Casimir bounds for Ni₈ as a strip of 6 edge-sharing triangles

All 8 sites are Ni²⁺ (s = 1). H = Σ J Sᵢ·Sⱼ over 13 bonds (model values, cm⁻¹):
J = 10 on 2–3, 6–7
J = 8 on 1–2, 1–3, 6–8, 7–8
J = 4 on 3–4, 4–5, 5–6
J = −4 on 2–4, 3–5, 4–6, 5–7
Bound E₀, the lowest of its 6561 energies, by splitting H into solvable pieces.

Bounds are rounded outwards (lower ones down, upper ones up). Gaps, the slack and its shares come from the printed numbers.

If H is a sum of pieces, E₀ is at least the sum of their lowest eigenvalues. S(A) sums the spins on the sites A, so S(A)² = Σ s(s+1) + 2Σ Sᵢ·Sⱼ. Two such spins of sizes a and b, coupled to c (written a ⊗ b → c), have S(A)·S(B) = [c(c+1) − a(a+1) − b(b+1)]/2. Images are under (1 8)(2 7)(3 6)(4 5).

Minimizing each bond, E₀ ≥ −4×8×1×(1 + 1) − 2×10×1×(1 + 1) − 4×4×1×1 − 3×4×1×(1 + 1) = −144. That would need S₃·S(1,2,4) = −3×2 = −6, below its minimum −4.

A star is a site with some of its neighbours. A linear program shares the couplings among stars:
  4 S₃·S(1,2,4) ≥ −4×1×(3 + 1) = −16; likewise S₆·S(5,7,8)
  3 S₁·S(2,3) ≥ −3×1×(2 + 1) = −9; likewise S₈·S(6,7)
  5 S₂·S(1,3) ≥ −5×1×(2 + 1) = −15; likewise S₇·S(6,8)
  S₃·S(1,2) ≥ −1×(2 + 1) = −3; likewise S₆·S(7,8)
  −4 S₂·S₄ ≥ −4×1×1 = −4; likewise S₅·S₇
  −4 S₃·S₅ ≥ −4×1×1 = −4; likewise S₄·S₆
  4 S₄·S₅ ≥ −4×1×(1 + 1) = −8
Pairs in several pieces get their full J: 5 + 3 = 8 on 1–2; 4 + 3 + 1 = 8 on 1–3; 5 + 4 + 1 = 10 on 2–3 (and pairs equivalent by symmetry). So E₀ ≥ −2×16 − 2×9 − 2×15 − 2×3 − 2×4 − 2×4 − 8 = −110. No weights do better: ⟨Sᵢ·Sⱼ⟩ = −1.5 on 1–2, 1–3, 2–3, 6–7, 6–8, 7–8; 1 on 2–4, 3–5, 4–6, 5–7; −1 on 3–4, 5–6; −2 on 4–5 obeys all such inequalities at this energy. But it makes S(1,2,3)² = 6 + 2×(−3×1.5) = −3, below its minimum 0.

Adding triangles:
  4 S(1,2,3)² ≥ 0; likewise S(6,7,8)²
  2 S₃·S(2,4) ≥ −2×1×(2 + 1) = −6; likewise S₆·S(5,7)
  2 S₄·S(3,5) ≥ −2×1×(2 + 1) = −6; likewise S₅·S(4,6)
  −4 S₂·S₄ ≥ −4×1×1 = −4; likewise S₅·S₇
  −4 S₃·S₅ ≥ −4×1×1 = −4; likewise S₄·S₆
Pairs in several pieces get their full J: 8 + 2 = 10 on 2–3; 2×2 = 4 on 3–4, 4–5 (and pairs equivalent by symmetry). Subtract the squares' s(s+1) terms, 24×2 = 48. So E₀ ≥ −2×6 − 2×6 − 2×4 − 2×4 − 48 = −88. Bicliques such as S(1,4)·S(2,3) gain nothing.

S(A)², S(B)² and S(A)·S(B) commute, so mixed pieces are solvable too, bonded or not:
  2 S₃·S(1,2,4) + 0.5 S(1,2,4)² is least at 1 ⊗ 2 → 1: 2×(−3) + 0.5×6 = −3 [2 images]
  6 S₁·S(2,3) + 4 S(2,3)² is least at 1 ⊗ 1 → 0: 6×(−2) + 4×2 = −4 [2 images]
  −S₄·S(1,2) + 0.5 S(1,2)² is least at 1 ⊗ 1 → 2: −1 + 0.5×2 = 0 [2 images]
  2 S₄·S(3,5) − 2 S(3,5)² is least at 1 ⊗ 2 → 1: 2×(−3) − 2×6 = −18 [2 images]
  −4 S₂·S₄ ≥ −4×1×1 = −4; likewise S₅·S₇
Pairs in several pieces get their full J: 6 + 2×1 = 8 on 1–2; 6 + 2 = 8 on 1–3; 1 − 1 = 0 on 1–4; 8 + 2 = 10 on 2–3; 1 − 1 − 4 = −4 on 2–4; 2×2 = 4 on 3–4, 4–5 (and pairs equivalent by symmetry). Subtract the squares' s(s+1) terms, 13×2 = 26. So E₀ ≥ −2×3 − 2×4 − 2×18 − 2×4 − 26 = −84.

Any state's mean energy bounds E₀ from above. A collinear state with 2, 4, 6 down frustrates 1–3, 7–8 and gives −2×10 − 2×8 − 7×4 + 2×8 = −48. In a coupled state Sᵢ acts as gᵢS(A) (projection theorem), with g = 1 at first. Joining A to B adds the energy K times the product S(A)·S(B), where K = Σ J gᵢgⱼ over the bonds between them:
  S₁ with S₂, 1 ⊗ 1 → 1: product (2 − 2 − 2)/2 = −1, K = 8, energy −8; g scales by 1/2 and 1/2.
  S₇ with S₈, 1 ⊗ 1 → 1: product (2 − 2 − 2)/2 = −1, K = 8, energy −8; g scales by 1/2 and 1/2.
  S(1,2) with S₄, 1 ⊗ 1 → 2: product (6 − 2 − 2)/2 = 1, K = −4×(1/2) = −2, energy −2; g scales by 1/2 and 1/2.
  S(1,2,4) with S₃, 2 ⊗ 1 → 1: product (2 − 6 − 2)/2 = −3, K = 8×(1/4) + 10×(1/4) + 4×(1/2) = 6.5, energy −19.5; g scales by (6 − 3)/2 = 3/2 and −1/2.
  S₅ with S(7,8), 1 ⊗ 1 → 2: product (6 − 2 − 2)/2 = 1, K = −4×(1/2) = −2, energy −2; g scales by 1/2 and 1/2.
  S(1,2,3,4) with S₆, 1 ⊗ 1 → 2: product (6 − 2 − 2)/2 = 1, K = −4×(3/4) = −3, energy −3; g scales by 1/2 and 1/2.
  S(1,2,3,4,6) with S(5,7,8), 2 ⊗ 2 → 0: product (0 − 6 − 6)/2 = −6, K = −4×(−1/4)×(1/2) + 4×(3/8)×(1/2) + 4×(1/2)×(1/2) + 10×(1/4)×(1/2) + 8×(1/4)×(1/2) = 4.5, energy −27.
So E₀ ≤ −2×8 − 2×2 − 19.5 − 3 − 27 = −69.5, with S = 0.

method | certified E₀ | relative gap to −74.772
13 bonds | ≥ −144.000 | 93%
+ 54 stars | ≥ −110.000 | 47%
+ 6 triangles | ≥ −88.000 | 18%
+ 5 bicliques | ≥ −88.000 | 18%
10 pieces as above | ≥ −84.000 | 12%
SDP, ⟨O†O⟩ ≥ 0 for O linear in the spins (16 moments, <0.1 s) | ≥ −106.366 | 42%
SDP, O quadratic (230 moments, <0.1 s) | ≥ −75.533 | 1.0%
collinear | ≤ −48.000 | 36%
coupled | ≤ −69.500 | 7.1%
diagonalization (blocks ≤ 280, <0.1 s) | −74.773 to −74.772 | 0

Uncertified ⟨Sᵢ·Sⱼ⟩, averaged over images, in the ground state (coupled state in brackets): −0.913 (−1.000) on 1–2, −0.730 (−0.750) on 1–3, −1.036 (−0.750) on 2–3, 0.748 (0.500) on 2–4, −1.118 (−1.500) on 3–4, 0.858 (0.750) on 3–5, −1.490 (−1.125) on 4–5. The last split's slack, −74.772 + 84 = 9.228, divides among its pieces by how far their means in that state (from unrounded correlations) exceed their minima:
piece | mean | minimum | share with images
6 S₁·S(2,3) + 4 S(2,3)² | −2.15 | −4 | 40%
2 S₄·S(3,5) − 2 S(3,5)² | −16.65 | −18 | 29%
−4 S₂·S₄ | −3.0 | −4 | 22%
−S₄·S(1,2) + 0.5 S(1,2)² | 0.26 | 0 | 6%
2 S₃·S(1,2,4) + 0.5 S(1,2,4)² | −2.85 | −3 | 3%

Diagonalization finds S = 0 for the ground state. It puts other total spins, led by 1, above −72.383, so at least 2.389 cm⁻¹ higher.